Glauber dynamics of the Ising ferromagnet in a field on the ruby lattice 3.4.6.4

Every site of the ruby lattice 3.4.6.4 (each site has 2 hexagon bonds and 2 triangle bonds) has a spin + or −. A configuration's weight has a factor 6/5 per hexagon bond with equal spins, 5/2 per triangle bond with equal spins and 2 per +. At rate 1 each site is redrawn given the rest. Bound the generator's least nonzero decay rate Δ, for all large periodic systems whose sides are multiples of 6 cells.

All bounds and ranges are rounded outwards (lower limits down, upper ones up). The percentage width comes from the printed bounds.

Dobrushin's bound. A one-site difference between two coupled copies heals at rate 1. It spreads to a neighbour no faster than its influence, the total variation by which it changes that neighbour's law. So Δ ≥ 1 − Σ influence. Throughout, outside neighbours are treated as independent, even if shared or adjacent, which only adds cases. A site's law, as one neighbour (the partner) changes, with one row for each value of its odds:
other neighbours | odds +:− without the partner | P(+) if the partner is +, − | influence (decimals rounded up)
hexagon bond:
hexagon +, triangle ++ | 15:1 | 18/19, 25/27 | 11/513
hexagon +, triangle +− | 12:5 | 72/97, 2/3 | 22/291
hexagon +, triangle −− | 48:125 | 288/913, 8/33 | 200/2739
hexagon −, triangle ++ | 125:12 | 25/27, 625/697 | 550/18819
hexagon −, triangle +− | 5:3 | 2/3, 25/43 | 11/129
hexagon −, triangle −− | 4:15 | 8/33, 2/11 | 2/33
triangle bond:
hexagon ++, triangle + | 36:5 | 18/19, 72/97 | 378/1843
hexagon ++, triangle − | 144:125 | 72/97, 288/913 | 0.4269
hexagon +−, triangle + | 5:1 | 25/27, 2/3 | 7/27
hexagon +−, triangle − | 4:5 | 2/3, 8/33 | 14/33
hexagon −−, triangle + | 125:36 | 625/697, 25/43 | 0.3154
hexagon −−, triangle − | 5:9 | 25/43, 2/11 | 189/473
With the largest influences rounded up, 1 − (2·11/129 + 2·0.4269) is about −0.024, so it fails.

Pairs. Minus the generator is a sum H of projectors hₓ = 1 − (conditional average over site x), which commute unless adjacent, so H² ≥ H + Σ{h,h′} over bonds. Also {h,h′} ≥ −c(h + h′), with c the two sites' maximal correlation given the rest. The largest distinct values:
bond | their odds without each other | joint weights | c²
hexagon | 5:3, 5:3 | [[50,25], [25,18]] | 275²/(75·43·75·43) = 121/16641
triangle | 144:125, 144:125 | [[20736,7200], [7200,15625]] | 0.1822
So the largest c on each bond equals the largest influence, and this gains nothing on Dobrushin.

The coefficient of h may depend on the other sites, which h leaves alone. An exact check shows {h,h′} + ah + a′h′ ≥ 0 with these a, listed by the site's odds without its partner, for partner +, −:
hexagon bond: 15:1 → 0.03, 0.02; 48:125 → 0.11, 0.07; 125:12 → 0.04, 0.02; 12:5 → 0.09, 0.05; 5:3 → 0.11, 0.06; 4:15 → 0.09, 0.06
triangle bond: 36:5 → 0.4, 0.11; 144:125 → 0.56, 0.32; 125:36 → 0.41, 0.23; 5:1 → 0.4, 0.17; 5:9 → 0.51, 0.37; 4:5 → 0.53, 0.35
Over its bonds, a site's a add up, for example, to 2·0.09 + 0.11 + 0.56 = 0.85 amid hexagon ++, triangle +−; 0.02 + 0.04 + 2·0.4 = 0.86 amid hexagon +−, triangle ++; 0.05 + 0.11 + 0.17 + 0.53 = 0.86 amid hexagon +−, triangle +−; 2·0.11 + 2·0.32 = 0.86 amid hexagon ++, triangle −−; 0.07 + 0.09 + 2·0.35 = 0.86 amid hexagon +−, triangle −−; 2·0.02 + 2·0.41 = 0.86 amid hexagon −−, triangle ++; 2·0.06 + 0.23 + 0.51 = 0.86 amid hexagon −−, triangle +−. The largest possible sum is 0.86, so Δ ≥ 0.14.

Clusters. A semidefinite program shares the products in H² among the bonds and the connected sets of k sites, so that each set's Σb{h,h′} + Σah is ≥ 0 for every boundary. Then Δ ≥ 1 − Σa, summed over the sets that contain a site.
k | shapes | boundary cases | Δ ≥ (each a constant) | Δ ≥ (each a depends on the neighbours) | unknowns in the latter | seconds
2 | 2 | 42 | fails (≈ −0.024) | 0.157 | 24 | 0.04
3 | 3 | 259 | 0.127 | 0.229 | 100 | 0.5
4 | 7 | 1645 | 0.174 | 0.296 | 273 | 15
Without the positive products of non-neighbours, k = 4 gives 0.235.

Upper bound. Δ ≤ ⟨H²⟩/⟨H⟩ for any test function. Take Σεₓuₓ, with u = 1, −1 on +, − and ε of one sign. With dₓ = hₓuₓ, the ratio is 1 + 2Σ_bonds Re(ε*ε′)⟨dd′⟩/Σ_sites |ε|²⟨d²⟩. Each average lies between its extremes over all boundary conditions of a surrounding patch:
patch | ⟨d²⟩ | ⟨dd′⟩ hexagon | ⟨dd′⟩ triangle | Δ ≤
8 sites (0.01 s) | 0.317 to 0.437 | −0.0205 to −0.0101 | −0.158 to −0.086 | 0.561
10 sites (0.01 s) | 0.322 to 0.398 | −0.0184 to −0.0103 | −0.133 to −0.089 | 0.502
14 sites (0.02 s) | 0.326 to 0.374 | −0.0145 to −0.0107 | −0.106 to −0.092 | 0.451
20 sites (0.4 s) | 0.329 to 0.346 | −0.0134 to −0.0108 | −0.102 to −0.093 | 0.400
Per cell, the last is 1 + (−12·0.0108 − 12·0.093)/(6·0.346). So 0.296 ≤ Δ ≤ 0.400, a width of 26% of the upper bound.